When does the tail 1/r^(5/2) outside a hard core first bind in four dimensions, ℓ = 0? Pointwise and averaged bounds

Take H = −∇² − g v(r) (ħ = 1, mass ½) in the continuum in four dimensions, with v(r) = 1/r^(5/2) outside a hard core at r = 1, where the wavefunction vanishes. Bound states with ℓ = 0 appear at g = g₁, g₂, …. Write the radial function at zero energy as f/r², and bound g₁ by iterating from f₀ = 1. Compare the start 1 − 1/r, and the case of ℓ = 1.

Bounds are rounded outwards (lower ones down, upper ones up), and Temple's parameter ρ is rounded down. Errors and gaps come from the printed numbers.

Let h = Gf be the bounded solution of −h″ + h′/r = v f with h(1) = 0. G has a positive kernel and eigenvalues 1/gⱼ, so g₁ lies between the extremes of f/Gf for any positive f (Collatz–Wielandt). Put fₙ₊₁ = Gfₙ.

v f₀ = 1/r^(5/2)
f₁ = 4/5 − 4/(5√r)
f₀/f₁ has its minimum 1/(4/5) = 5/4 = 1.25 at r = ∞, and diverges at r = 1.
v f₁ = 4/(5r^(5/2)) − 4/(5r³)
f₂ = 28/75 − 16/(25√r) + 4/(15r)
f₁/f₂ has its minimum (4/5)/(28/75) = 15/7 ≈ 2.1429 at r = ∞, and has its maximum, from the slopes, (2/5)/(4/75) = 15/2 = 7.5 at r = 1.
v f₂ = 28/(75r^(5/2)) − 16/(25r³) + 4/(15r^(7/2))
f₃ = 1072/7875 − 112/(375√r) + 16/(75r) − 16/(315r^(3/2))
f₂/f₃ has its minimum (28/75)/(1072/7875) = 735/268 ≈ 2.7425 at r = ∞, and has its maximum, from the slopes, (4/75)/(32/2625) = 35/8 = 4.375 at r = 1. Then f₄ is found in the same way, but not written out.

G is symmetric, so aᵢ₊ⱼ = ∫₁^∞ v fᵢ fⱼ dr/r depends only on i + j, and each aₖ/aₖ₊₁ is a Rayleigh quotient above g₁.
a₀ = 2/5 = 0.4
a₁ = 8/25 − 4/15 = 4/75 ≈ 0.05333333, a₀/a₁ = 15/2 = 7.5
a₂ = 56/375 − 16/75 + 8/105 = 32/2625 ≈ 0.01219048, a₁/a₂ = 35/8 = 4.375
a₃ = 2144/39375 − 112/1125 + 32/525 − 4/315 = 124/39375 ≈ 0.003149206, a₂/a₃ = 120/31 ≈ 3.870968
a₄ = 3436/196875 − 4288/118125 + 32/1125 − 16/1575 + 4/2835 = 1504/1771875 ≈ 0.0008488183, a₃/a₄ = 1395/376 ≈ 3.710106

Temple's inequality needs a number ρ ≤ g₂. Here Tr G = ∫₁^∞ r v (1 − 1/r²) dr/2 = 4/5 = 0.8, so g₁ ≤ a₁/a₂ ≤ 4.375 gives g₂ ≥ 1/(4/5 − 1/4.375) ≥ 1.75, which is no use, being below g₁. Likewise Tr G² = 8/75 ≈ 0.10667 gives g₂ ≥ 4.28. Likewise Tr G³ = 64/2625 ≈ 0.024381 gives g₂ ≥ 4.31. With ρ = 4.31, g₁ ≥ (ρaₖ₊₁ − aₖ)/(ρaₖ₊₂ − aₖ₊₁) if the numerator is positive, and k = 2 gives about 0.00138260/0.000509201. The row for fₙ gives the extremes of fₙ₋₁/fₙ, and then Temple's lower and Rayleigh's upper bound from the unrounded moments up to a₂ₙ, each pair with its relative gap.

iterate | least ratio | greatest | gap/g₁ | Temple | Rayleigh | gap/g₁
f₁ | 1.25 | none | open | none | 4.38 | open
f₂ | 2.14 | 7.50 | 149% | 2.71 | 3.72 | 28%
f₃ | 2.74 | 4.38 | 46% | 3.48 | 3.621 | 3.9%
f₄ | 3.11 | 3.88 | 21% | 3.576 | 3.6036 | 0.77%

A validated node count gives 3.59893 < g₁ < 3.59894, and g₂ ≈ 7.652. Measured from the middle of that interval, the last step divided the least ratio's error by 1.8 and Rayleigh's by 4.7. Knowing g₂ ≥ 7.65 would raise Temple's bound at f₂ to 3.558, and cut its error from 25% to 1.1%.

Starting instead from f₀ = 1 − 1/r:
v f₀ = 1/r^(5/2) − 1/r^(7/2)
f₁ = 64/105 − 4/(5√r) + 4/(21r^(3/2))
f₀/f₁ has its minimum 1/(64/105) = 105/64 ≈ 1.6406 at r = ∞, and has its maximum, from the slopes, 1/(4/35) = 35/4 = 8.75 at r = 1.
v f₁ = 64/(105r^(5/2)) − 4/(5r³) + 4/(21r⁴)
f₂ = 257/1050 − 256/(525√r) + 4/(15r) − 1/(42r²)
f₁/f₂ has its minimum (64/105)/(257/1050) = 640/257 ≈ 2.4903 at r = ∞, and has its maximum, from the slopes, (4/35)/(13/525) = 60/13 ≈ 4.6154 at r = 1.
a₀ = 2/5 − 4/7 + 2/9 = 16/315 ≈ 0.05079365
a₁ = 128/525 − 4/15 − 128/735 + 26/105 − 4/105 = 46/3675 ≈ 0.01251701, a₀/a₁ = 280/69 ≈ 4.057971
a₂ = 257/2625 − 256/1575 + 23/3675 + 64/525 − 61/945 + 1/231 = 6016/1819125 ≈ 0.003307084, a₁/a₂ = 11385/3008 ≈ 3.784907
So a₁/a₂ gives g₁ ≤ 3.79, an error of 5.3% instead of 22%, and f₁/f₂ lies between 2.49 and 4.62, a gap of 59% instead of 149%.

For ℓ = 1, the radial function is f/r³, −h″ + 3h′/r = v f with h(1) = 0, and aᵢ₊ⱼ = ∫₁^∞ v fᵢ fⱼ dr/r³. From f₀ = 1:
v f₀ = 1/r^(5/2)
f₁ = 4/9 − 4/(9√r)
f₀/f₁ has its minimum 1/(4/9) = 9/4 = 2.25 at r = ∞, and diverges at r = 1.
v f₁ = 4/(9r^(5/2)) − 4/(9r³)
f₂ = 44/405 − 16/(81√r) + 4/(45r)
f₁/f₂ has its minimum (4/9)/(44/405) = 45/11 ≈ 4.0909 at r = ∞, and has its maximum, from the slopes, (2/9)/(4/405) = 45/2 = 22.5 at r = 1.
a₀ = 2/9 ≈ 0.2222222
a₁ = 8/81 − 4/45 = 4/405 ≈ 0.009876543, a₀/a₁ = 45/2 = 22.5
a₂ = 88/3645 − 16/405 + 8/495 = 32/40095 ≈ 0.0007981045, a₁/a₂ = 99/8 = 12.375
a₃ = 1568/360855 − 176/18225 + 32/4455 − 8/4455 = 136/1804275 ≈ 0.00007537654, a₂/a₃ = 180/17 ≈ 10.58824
a₄ = 10552/16238475 − 3136/1804275 + 32/18225 − 32/40095 + 8/57915 = 64/8444007 ≈ 7.579340×10⁻⁶, a₃/a₄ = 1989/200 = 9.945
Tr G³ = 64/40095 ≈ 0.0015962 and g₁ ≤ a₁/a₂ ≤ 12.375 allow ρ = 9.78. That is too low for Temple's inequality at f₂, so the least value of f₁/f₂ and the quotient a₃/a₄ leave 4.09 ≤ g₁ ≤ 9.95.